A one-dimensional cluster A₃B with contact forces

The real line holds three bosons A of mass 5 and one particle B of mass 4. H = Σpᵢ²/2mᵢ + Σgᵢⱼδ(xᵢ − xⱼ) over six pairs (ħ = 1), where g(AA) = −3 and g(AB) = −2. Is A₃B stable, and where is the bottom E of its spectrum?

Decimal bounds, including those on the margin of stability, are rounded outwards (lower ones down, upper ones up). Percentages come from the printed bounds.

A pair of reduced mass μ has the cusp exp(−κ|x|), with κ = −μg: κ(AA) = 3 × 5/2 = 15/2 and κ(AB) = 2 × 20/9 = 40/9. So A₂ is bound at −½ × 15/2 × 3 = −45/4 and AB is bound at −½ × 40/9 × 2 = −40/9.

Hall–Post: the internal kinetic energy is the sum of the pairs' relative ones with weights (mᵢ + mⱼ)/19, and each weight divides that pair's energy. That gives E ≥ −3 × (45/4)/(10/19) − 3 × (40/9)/(9/19) = −19931/216 ≥ −92.2732.

Barta: E is at least the least Hψ/ψ of any positive ψ. The product ψ of the six cusps cancels every δ, and decays in each gap at the rate a = Σκ of the pairs spanning it. With vᵢ = −∂ᵢ ln ψ/mᵢ, the two orderings up to reflection have
ordering | a | v | Hψ/ψ = −Σ½mv² | probability
AAAB | 175/9, 215/9, 40/3 | −35/9, −8/9, 19/9, 10/3 | −6125/162 − 160/81 − 1805/162 − 200/9 = −1975/27 | 35/59
AABA | 175/9, 215/9, 175/9 | −35/9, −8/9, 10/9, 35/9 | −6125/162 − 160/81 − 200/81 − 6125/162 = −6485/81 | 24/59
The least value, in AABA, proves E ≥ −6485/81 ≥ −80.0618. The probabilities go as 1/Πa, and averaging gives E ≤ −13445/177 ≤ −75.9604.

The v need not be a gradient. Squaring ∂ᵢ + mᵢvᵢ proves E ≥ −max Σ½mv² whenever the separation speeds of two neighbours, before and after their exchange, add up to at least −2g: 6 for AA and 4 for AB. The optimum rounds to this, with v reversed and negated in mirror images.
ordering | v | Σ½mv²
AAAB | −3.93, −0.93, 2.07, 3.5 | 75.98675
AABA | −3.83, −0.83, 1.17, 3.74 | 76.1013
In AAAB, for instance, AA has 2 × 3 = 6 and AB has 1.43 + 2.57 = 4 with AABA. Hence E ≥ −76.1013.

For an upper bound, let the rate in a gap depend freely on the two groups that it separates: a = 19.3 for A–A₂B, 13.8 for B–A₃ and 23.9 for A₂–AB.
ordering | probability | v | Σ½mv² | contacts Σga
AAAB | 0.5831 | −3.86, −0.92, 2.02, 3.45 | 73.37 | −57.9 − 71.7 − 27.6 = −157.2
AABA | 0.4169 | −3.86, −0.92, 1.15, 3.86 | 79.26 | −57.9 − 47.8 − 38.6 = −144.3
The unrounded entries give E ≤ −75.9959, and sums of 3, 8 and 24 such functions, with identical particles told apart and then symmetrized, give −76.0035, −76.0096 and −76.0110 (0.91 s).

Against E ≤ −76.0110, relative gaps are 21% for Hall–Post, 5.3% for Barta and 0.033% for the unrounded v, whose bound is −76.0358 (10 ms). Uncertified, the optimum's multipliers (and the trial state) give probability 0.571 (0.579) to AAAB and 0.429 (0.421) to AABA, while ⟨δ⟩ is 11.12 (11.10) for AA and 8.67 (8.68) for AB.

The same bound on the fragments gives thresholds of −45 for B + A₃, at least −26.0419 for A + A₂B and −565/36 for A₂ + AB. So A₃B is stable, by at least 31.0110 and at most 31.0358, against B + A₃.